Where Temple's bound loses for ¹Σ⁺, ³Σ⁺ and ³Π in two electrons on three charges 5/4 (line with spacings R and 5R/4, R = 1.25 bohr)

Two electrons move in the continuum around fixed point charges: X(1), X(2) and X(3) lie on a line in that order, with spacings R and 5R/4, where R = 1.25. In atomic units Ĥ = h₁ + h₂ + 1/r₁₂, with h = −∇²/2 − (5/4)/r_X(1) − (5/4)/r_X(2) − (5/4)/r_X(3). Energies omit the Coulomb energy among the centres, (25/16)/1.25 + (25/16)/1.5625 + (25/16)/2.8125 ≈ 2.806. The point group is C∞v, of whose rotations about the z axis only multiples of 45° are used to sort the states. In each of the sectors ¹Σ⁺ (totally symmetric), ³Σ⁺ and ³Π (transforming like x), the levels are E₀ ≤ E₁ ≤ …, with each multiplet counted once. How is a trial function's residual spread over kinetic energy, and what does weighting it gain?

Bounds are rounded outwards (lower ones and ρ down, upper ones up), and gaps and percentages come from the printed numbers. Gaps, w and w·m are rounded up, and shares of ‖r‖² down.

Certified lower bounds on the levels of h include −2.5872 (1σ), −1.9048 (2σ), −1.2509 (3σ), −1.2136 (1π), −0.9236 (4σ), −0.7877 (2π) and −0.6141 (3π). Their sums bound the levels of Ĥ, as the repulsion is positive. Bazley's projection, 1/r₁₂ ≥ (Q r₁₂ Q)⁻¹ with Q spanned by the pairs of 43 orbitals, restores part of it:

sector | some low configurations without repulsion | Bazley's E₀ ≥ | Bazley's E₁ ≥
¹Σ⁺ | (1σ)² −5.1744, 1σ 2σ −4.4920, 1σ 3σ −3.8381 | −4.4157 | −3.7881
³Σ⁺ | 1σ 2σ −4.4920, 1σ 3σ −3.8381, 1σ 4σ −3.5108 | −4.0177 | −3.3689
³Π | 1σ 1π −3.8008, 1σ 2π −3.3749, 1σ 3π −3.2013 | −3.3483 | −3.0364

For a normalized ψ of K symmetrized correlated Gaussians, λ = ⟨Ĥ⟩ is an upper bound and r = (Ĥ − λ)ψ is the residual. If λ < ρ ≤ E₁, then (Ĥ − E₀)(Ĥ − ρ) ≥ 0, which gives Temple's E₀ ≥ λ − ‖r‖²/(ρ − λ). Even with half its kinetic energy, h is certified to stay above −3.6. So with T the electrons' kinetic energy and any s > 0, Ĥ + c ≥ (T + s)/2 for c = 7.2 + s/2. Dividing the product by Ĥ + c discounts the residual's short wavelengths, and gives the weighted bound E₀ ≥ λ − μ(ρ + c)/(ρ − λ) for a certified μ ≥ 2⟨r|(T + s)⁻¹|r⟩. Both norms are rounded up far enough to cover the rounding of λ.

Both norms come from m(t) = ⟨r|exp(−tT)|r⟩, in which kinetic energies above about 1/t are damped: ‖r‖² = m(0), and μ must be at least 2∫exp(−st)m(t)dt over t > 0. That integrand is convex, so trapezoids overestimate it, and any μ ≥ Σ w·m will do. The weight w is exp(−st) times the lengths of the intervals beside t, with 2/s for the unbounded one. Each sector's first table has m for several bases, and that sum for the largest, all rounded up. Its second compares some smaller bases' gaps with their error, estimated by the height δ of their λ above the best one.

¹Σ⁺ has ρ = −3.789, s = 1 and c = 7.7:

t | m, K = 16 | m, K = 64 | m, K = 256 | w | w·m
0 | 1.06 | 0.249 | 0.0356 | 2.00×10⁻⁵ | 7.12×10⁻⁷
2×10⁻⁵ | not computed | not computed | 0.00239 | 0.000100 | 2.39×10⁻⁷
0.0001 | not computed | 0.0765 | 0.000741 | 0.000480 | 3.56×10⁻⁷
0.0005 | not computed | 0.0275 | 0.000224 | 0.00190 | 4.26×10⁻⁷
0.002 | 0.350 | 0.0107 | 7.59×10⁻⁵ | 0.00949 | 7.21×10⁻⁷
0.01 | 0.113 | 0.00269 | 2.17×10⁻⁵ | 0.0476 | 1.04×10⁻⁶
0.05 | 0.0280 | 0.000495 | 4.33×10⁻⁶ | 0.181 | 7.84×10⁻⁷
0.2 | 0.00492 | 7.08×10⁻⁵ | 6.42×10⁻⁷ | 0.778 | 5.00×10⁻⁷
1 | 0.000377 | 5.67×10⁻⁶ | 3.95×10⁻⁸ | 1.04 | 4.11×10⁻⁸

The sum is at most 4.82×10⁻⁶. With μ = 4.82×10⁻⁶ and λ = −4.3890413 the gap is 4.82×10⁻⁶·3.911/0.6000413 ≤ 0.0000315, against Temple's 0.0356/0.6000413 ≤ 0.0594. So E₀ ∈ [−4.3890728, −4.3890413].

K | λ | δ | ‖r‖² | μ | Temple gap/δ | weighted gap/δ
2 | −4.185 | 0.204 | 2.20 | 0.323 | 27 | 16
4 | −4.307 | 0.0820 | 2.16 | 0.164 | 51 | 15
8 | −4.359 | 0.0300 | 1.50 | 0.0648 | 88 | 15
32 | −4.3874 | 0.00164 | 0.573 | 0.00399 | 584 | 16
64 | −4.38886 | 0.000181 | 0.249 | 0.000494 | 2293 | 18

³Σ⁺ has ρ = −3.369, s = 2 and c = 8.2:

t | m, K = 16 | m, K = 64 | m, K = 256 | w | w·m
0 | 0.905 | 0.220 | 0.0333 | 5.00×10⁻⁶ | 1.67×10⁻⁷
5×10⁻⁶ | not computed | not computed | 0.00470 | 2.00×10⁻⁵ | 9.40×10⁻⁸
2×10⁻⁵ | not computed | not computed | 0.00163 | 9.50×10⁻⁵ | 1.55×10⁻⁷
0.0001 | not computed | 0.0548 | 0.000542 | 0.000480 | 2.61×10⁻⁷
0.0005 | not computed | 0.0179 | 0.000185 | 0.00190 | 3.52×10⁻⁷
0.002 | 0.230 | 0.00733 | 7.29×10⁻⁵ | 0.00947 | 6.91×10⁻⁷
0.01 | 0.0704 | 0.00213 | 2.06×10⁻⁵ | 0.0471 | 9.71×10⁻⁷
0.05 | 0.0217 | 0.000455 | 3.82×10⁻⁶ | 0.172 | 6.58×10⁻⁷
0.2 | 0.00416 | 6.98×10⁻⁵ | 5.18×10⁻⁷ | 0.637 | 3.30×10⁻⁷
1 | 0.000226 | 5.57×10⁻⁶ | 2.96×10⁻⁸ | 0.244 | 7.23×10⁻⁹

The sum is at most 3.69×10⁻⁶. With μ = 3.69×10⁻⁶ and λ = −4.0125514 the gap is 3.69×10⁻⁶·4.831/0.6435514 ≤ 0.0000278, against Temple's 0.0333/0.6435514 ≤ 0.0518. So E₀ ∈ [−4.0125792, −4.0125514].

K | λ | δ | ‖r‖² | μ | Temple gap/δ | weighted gap/δ
2 | −3.799 | 0.214 | 2.26 | 0.289 | 25 | 15
4 | −3.920 | 0.0926 | 2.07 | 0.139 | 41 | 13
8 | −3.985 | 0.0276 | 1.48 | 0.0494 | 87 | 14
32 | −4.0112 | 0.00135 | 0.489 | 0.00306 | 564 | 17
64 | −4.01240 | 0.000151 | 0.220 | 0.000377 | 2264 | 19

³Π has ρ = −3.037, s = 2 and c = 8.2 (its Gaussians also reach ³Φ, which Bazley's bound puts above −2.9232):

t | m, K = 16 | m, K = 64 | m, K = 256 | w | w·m
0 | 0.445 | 0.110 | 0.0263 | 2.00×10⁻⁵ | 5.26×10⁻⁷
2×10⁻⁵ | not computed | not computed | 0.00256 | 0.000100 | 2.56×10⁻⁷
0.0001 | not computed | 0.0305 | 0.00105 | 0.000480 | 5.04×10⁻⁷
0.0005 | not computed | 0.0115 | 0.000447 | 0.00190 | 8.50×10⁻⁷
0.002 | 0.108 | 0.00491 | 0.000207 | 0.00947 | 1.97×10⁻⁶
0.01 | 0.0400 | 0.00175 | 8.23×10⁻⁵ | 0.0471 | 3.88×10⁻⁶
0.05 | 0.0142 | 0.000490 | 2.35×10⁻⁵ | 0.172 | 4.05×10⁻⁶
0.2 | 0.00335 | 9.30×10⁻⁵ | 4.55×10⁻⁶ | 0.637 | 2.90×10⁻⁶
1 | 0.000273 | 7.44×10⁻⁶ | 3.70×10⁻⁷ | 0.244 | 9.03×10⁻⁸

The sum is at most 1.51×10⁻⁵. With μ = 1.51×10⁻⁵ and λ = −3.343544 the gap is 1.51×10⁻⁵·5.163/0.306544 ≤ 0.000255, against Temple's 0.0263/0.306544 ≤ 0.0858. So E₀ ∈ [−3.343799, −3.343544].

K | λ | δ | ‖r‖² | μ | Temple gap/δ | weighted gap/δ
1 | −3.135 | 0.209 | 1.31 | 0.261 | 64 | 66
2 | −3.198 | 0.146 | 1.14 | 0.161 | 48 | 35
4 | −3.294 | 0.0495 | 1.09 | 0.0752 | 86 | 31
8 | −3.326 | 0.0175 | 0.723 | 0.0245 | 143 | 25
16 | −3.3390 | 0.00454 | 0.445 | 0.00847 | 325 | 32

At most 2.72 m(t) of ‖r‖² can lie at kinetic energies T < 1/t, so the rest lies higher. That share is shown for the largest basis, using a lower bound on its ‖r‖². The table also gives the factors by which the error and the two norms fall as K grows, and the enclosure's width relative to the ionization energy (the ion's ground energy, from a separate trial function, less this level's upper bound: −2.586 + 4.389 = 1.803 for ¹Σ⁺, −2.586 + 4.012 = 1.426 for ³Σ⁺, −2.586 + 3.343 = 0.757 for ³Π).

sector | share of ‖r‖² | K | δ falls by | μ by | ‖r‖² by | width | seconds for the largest basis
¹Σ⁺ | 1 − 2.72·0.00239/0.0355 ≥ 81% at T > 50000 | 8 → 64 | 166 | 131 | 6.0 | 0.0017% | 23
³Σ⁺ | 1 − 2.72·0.00163/0.0332 ≥ 86% at T > 50000 | 8 → 64 | 183 | 131 | 6.7 | 0.0019% | 25
³Π | 1 − 2.72·0.00256/0.0261 ≥ 73% at T > 50000 | 4 → 16 | 11 | 8.9 | 2.4 | 0.034% | 39